Seven quantum particles joined as a network of 10 bonds: bounds from springs

Seven distinguishable particles of mass 1 move in the three-dimensional continuum at zero total momentum. They are bonded along 13, 23, 24, 25, 34, 36, 37, 45, 46, 56, and H = Σpᵢ²/2mᵢ + Σ_bonds v(r), with ħ = 1. Bound the ground-state energy E for v = −1/r and v = r⁴.

Bounds are rounded outwards (lower ones down, upper ones up), and the constants in their formulas in the safe direction. Percentages come from the printed numbers.

If the kinetic energy is at least Σap², with each p conjugate to its bond, then E is at least the sum of the lowest levels e(a) of ap² + v. The naive split divides each particle's 1/2m equally among its bonds. Any springs kr²/2 on the bonds give a split that wastes nothing: if their ground state has ⟨r²⟩ = (3/2)D on a bond, then a = kD²/2 and p = Σₗ⟨rₗ·r⟩pₗ/⟨r²⟩ (optimized Hall–Post). In the tables D, a and e are rounded down in turn, and sums count each bond of a row. For k = 1 the normal modes' z = ω² solve (z − 1)(z − 3)(z − 5)(z³ − 11z² + 33z − 21) = 0, and are 0.867, 1, 3, 3.86, 5, 6.27, so Σω = ΣD ≈ 10.37.
bonds | naive a | D | a
13, 37 | 1/2 + 1/10 = 3/5 | 1.28702 | 0.82821
23, 36 | 1/6 + 1/10 = 4/15 | 0.97846 | 0.47869
24, 46 | 1/6 + 1/8 = 7/24 | 0.95949 | 0.46031
25, 56 | 1/6 + 1/6 = 1/3 | 1.02344 | 0.52371
34 | 1/10 + 1/8 = 9/40 | 0.91339 | 0.41714
45 | 1/8 + 1/6 = 7/24 | 0.95837 | 0.45923

For v = −1/r, scaling gives e(a) = −0.25/a. The best springs obey k ∝ 1/D^(3/2), solved by iteration (0.06 s) and rounded.
bond | naive e | e at k = 1 | tuned k | D | a | e
13 (×2) | −0.4167 | −0.3019 | 0.24 | 2.5136 | 0.7581 | −0.3298
23 (×2) | −0.9375 | −0.5223 | 0.86 | 1.0671 | 0.4896 | −0.5107
24 (×2) | −0.8572 | −0.5432 | 0.95 | 1.0004 | 0.4753 | −0.5260
25 (×2) | −0.7500 | −0.4774 | 0.82 | 1.1049 | 0.5005 | −0.4996
34 | −1.1112 | −0.5994 | 1 | 0.9668 | 0.4673 | −0.5350
45 | −0.8572 | −0.5444 | 0.94 | 1.0059 | 0.4755 | −0.5258
Summing over bonds gives E ≥ −7.8912 (naive), −4.8334 (k = 1) and −4.7930 (tuned k). Parabolas α + 0.107 kr²/2 that touch v lie above it, so envelope theory gives Σα + (3/2)Σω ≤ −6.3823 + 13.0011 × √0.107, and E ≤ −2.1295. A Gaussian with variances sD has ⟨H⟩ ≤ 3.2503/s − 7.2717/√s, so E ≤ −4.0671 at s = 0.799. Write it as exp(−ρ²/4s). Any function of this hyperradius ρ sees at most −0.72229∇² − 29.544/ρ in 18 dimensions, the operator that reproduces those terms, so E ≤ −4.1814.
Thus −4.7930 ≤ E ≤ −4.1814. Relative to the best upper bound, the three splits fall short by 89%, 16% and 15%, and the envelope misses by 49%. Tuning the springs closes 6% of the gap left at k = 1.

For v = r⁴, scaling gives e(a) ≥ 3.79967 a^(2/3). The best springs obey k ∝ D, solved by iteration (0.06 s) and rounded.
bond | naive e | e at k = 1 | tuned k | D | a | e
13 (×2) | 2.703 | 3.35098 | 1 | 1.29485 | 0.83831 | 3.37817
23 (×2) | 1.574 | 2.32513 | 0.83 | 1.07105 | 0.47606 | 2.31661
24 (×2) | 1.671 | 2.26523 | 0.82 | 1.05799 | 0.45893 | 2.26070
25 (×2) | 1.826 | 2.46872 | 0.86 | 1.11380 | 0.53343 | 2.49917
34 | 1.405 | 2.12129 | 0.78 | 1.01234 | 0.39968 | 2.06167
45 | 1.671 | 2.26168 | 0.81 | 1.05565 | 0.45133 | 2.23567
Summing over bonds gives E ≥ 18.624 (naive), 25.20309 (k = 1) and 25.20664 (tuned k). Parabolas α + 3.92 kr²/2 that touch v lie below it, so envelope theory gives Σα + (3/2)Σω ≥ −7.171 + 14.494 × √3.92, and E ≥ 21.525. A Gaussian with variances sD has ⟨H⟩ ≤ 3.6238/s + 187.61 s², so E ≤ 25.525 at s = 0.213. Functions of its hyperradius see at most −0.80529∇² + 0.52114 ρ⁴ in 18 dimensions, so E ≤ 25.441.
Thus 25.20664 ≤ E ≤ 25.441. Relative to the best upper bound, the three splits fall short by 27%, 0.94% and 0.92%, and the envelope misses by 15%. Tuning the springs closes 1% of the gap left at k = 1.